Temple and Lehmann bounds for an algebraically screened charge in the p wave

In the continuum in three dimensions, H = −½∇² + V(r) in atomic units, with V(r) = −1/(r(1 + 0.01r)³). Bound the lowest level E with ℓ = 1, using N-term polynomials in r times r² e^(−0.5r) or in r² times r² e^(−0.04r²) as reduced radial functions. Errors are relative to the binding energy.

Bounds are rounded outwards (lower ones down, upper ones up), and Temple's parameter ρ is rounded down. Errors and the gap come from the printed numbers.

Temple's bound, E ≥ ⟨H⟩ − σ²/(ρ − ⟨H⟩) with σ² = ⟨H²⟩ − ⟨H⟩², follows from (H − E)(H − ρ) ≥ 0. It needs a ρ above ⟨H⟩ and no higher than the rest of this sector's spectrum. Interval arithmetic shows V + 1/r² ≥ 0.0278763 + 0.00107271945/sinh²(0.033r) − 0.03267 coth(0.033r). That Eckart potential, a constant plus ½[s(s − 1)α²/sinh²(αr) − bα coth(αr)] with α = 0.033, s = 1.99 and b = 1.98, adds ½[−b²/(2n + 2s)² − α²(n + s)²] to that constant for n nodes. It therefore has its second level at 0.0278763 + ½[−(1.98/5.98)² − 0.09867²] ≈ −0.03181, so take ρ = −0.032. For reference, node counting gives −0.0977430474 < E < −0.0977430473. The tables give the N-term Ritz upper bound, that state's variance and Temple bound, and Lehmann's lower bound. Brackets give errors from the middle of the node count's interval.

For u = r² e^(−0.5r), Hu/u = 1/r − 0.125 − 1/(r(1 + 0.01r)³). ⟨1/r⟩ = 1/4 = 0.25 and ⟨1/(r(1 + 0.01r)³)⟩ ≈ 0.22272835, so ⟨H⟩ ≈ −0.09772835. The square is 1/r² − 0.25/r + 0.015625 − 2/(r²(1 + 0.01r)³) + 0.25/(r(1 + 0.01r)³) + 1/(r²(1 + 0.01r)⁶), so ⟨H²⟩ ≈ 0.0833333333 − 0.0625000000 + 0.0156250000 − 0.1527748691 + 0.0556820869 + 0.0701865144 ≈ 0.009552066 and σ² ≈ 1.236×10⁻⁶. Temple subtracts (1.236×10⁻⁶)/0.06573 ≈ 0.00001880.
With u normalized and ru added, the matrices of 1, H and H² are S ≈ [[1, 5], [5, 30]], H ≈ [[−0.0977283, −0.491124], [−0.491124, −2.46119]] and G ≈ [[0.00955207, 0.0479916], [0.0479916, 0.275457]]. From the unrounded entries, Ritz's equation is λ² + 0.096360336λ − 0.00013492574 ≈ 0. Lehmann's bound, the best Temple bound in the span, is the root below ρ of det(G − ρH − λ(H − ρS)), here λ² − 0.10927988λ − 0.020235549 ≈ 0.
N | Ritz | its σ² | its Temple bound | Lehmann
1 | −0.0977283 (0.015%) | 1.24×10⁻⁶ | −0.0977472 (0.0042%) | −0.0977472 (0.0042%)
2 | −0.09774078 (0.0023%) | 7.85×10⁻⁷ | −0.0977528 (0.010%) | −0.0977447 (0.0017%)
3 | −0.09774304677 (5.9×10⁻⁷%) | 5.64×10⁻¹⁰ | −0.0977430554 (8.2×10⁻⁶%) | −0.0977430492 (1.9×10⁻⁶%)
At N = 3, the Ritz state's innermost 1% of probability carries 75% of σ², and its outermost 1% carries 2%.

For u = r² e^(−0.04r²), Hu/u = 0.2 − 0.0032r² − 1/(r(1 + 0.01r)³). ⟨r²⟩ = 125/4 = 31.25 and ⟨1/(r(1 + 0.01r)³)⟩ ≈ 0.1856756, so ⟨H⟩ ≈ −0.0856756. The square is 0.04 − 0.00128r² + 0.00001024r⁴ − 0.4/(r(1 + 0.01r)³) + 0.0064r/(1 + 0.01r)³ + 1/(r²(1 + 0.01r)⁶), so ⟨H²⟩ ≈ 0.040000 − 0.040000 + 0.014000 − 0.074270 + 0.028730 + 0.042404 ≈ 0.010864 and σ² ≈ 0.003524. Temple subtracts 0.003524/0.05368 ≈ 0.06565.
Adding r²u gives S ≈ [[1, 31.25], [31.25, 1367.19]], H ≈ [[−0.0856756, −2.61409], [−2.61409, −73.9104]] and G ≈ [[0.0108642, 0.286817], [0.286817, 10.2163]]. From the unrounded entries, Ritz's equation is λ² + 0.0708205λ − 0.00128296 ≈ 0. Lehmann's is λ² − 0.0106860λ − 0.0228053 ≈ 0.
N | Ritz | its σ² | its Temple bound | Lehmann
1 | −0.0856 (12%) | 0.003524 | −0.1514 (55%) | −0.1514 (55%)
2 | −0.0857 (12%) | 0.00367 | −0.1541 (58%) | −0.1458 (49%)
3 | −0.0928 (5.1%) | 0.00288 | −0.1402 (43%) | −0.1217 (25%)
4 | −0.0934 (4.4%) | 0.00293 | −0.1412 (44%) | −0.1203 (23%)
6 | −0.0954 (2.4%) | 0.00248 | −0.1346 (38%) | −0.1117 (14%)
8 | −0.0963 (1.5%) | 0.002124 | −0.1294 (32%) | −0.1068 (9.3%)
At N = 8 (1.3 s), the Ritz state's innermost 1% of probability carries 70% of σ², and its outermost 1% carries 2%.

With ρ = −0.032, the tables give at best −0.0977430492 ≤ E ≤ −0.09774304677, a gap of 2.5×10⁻⁶%.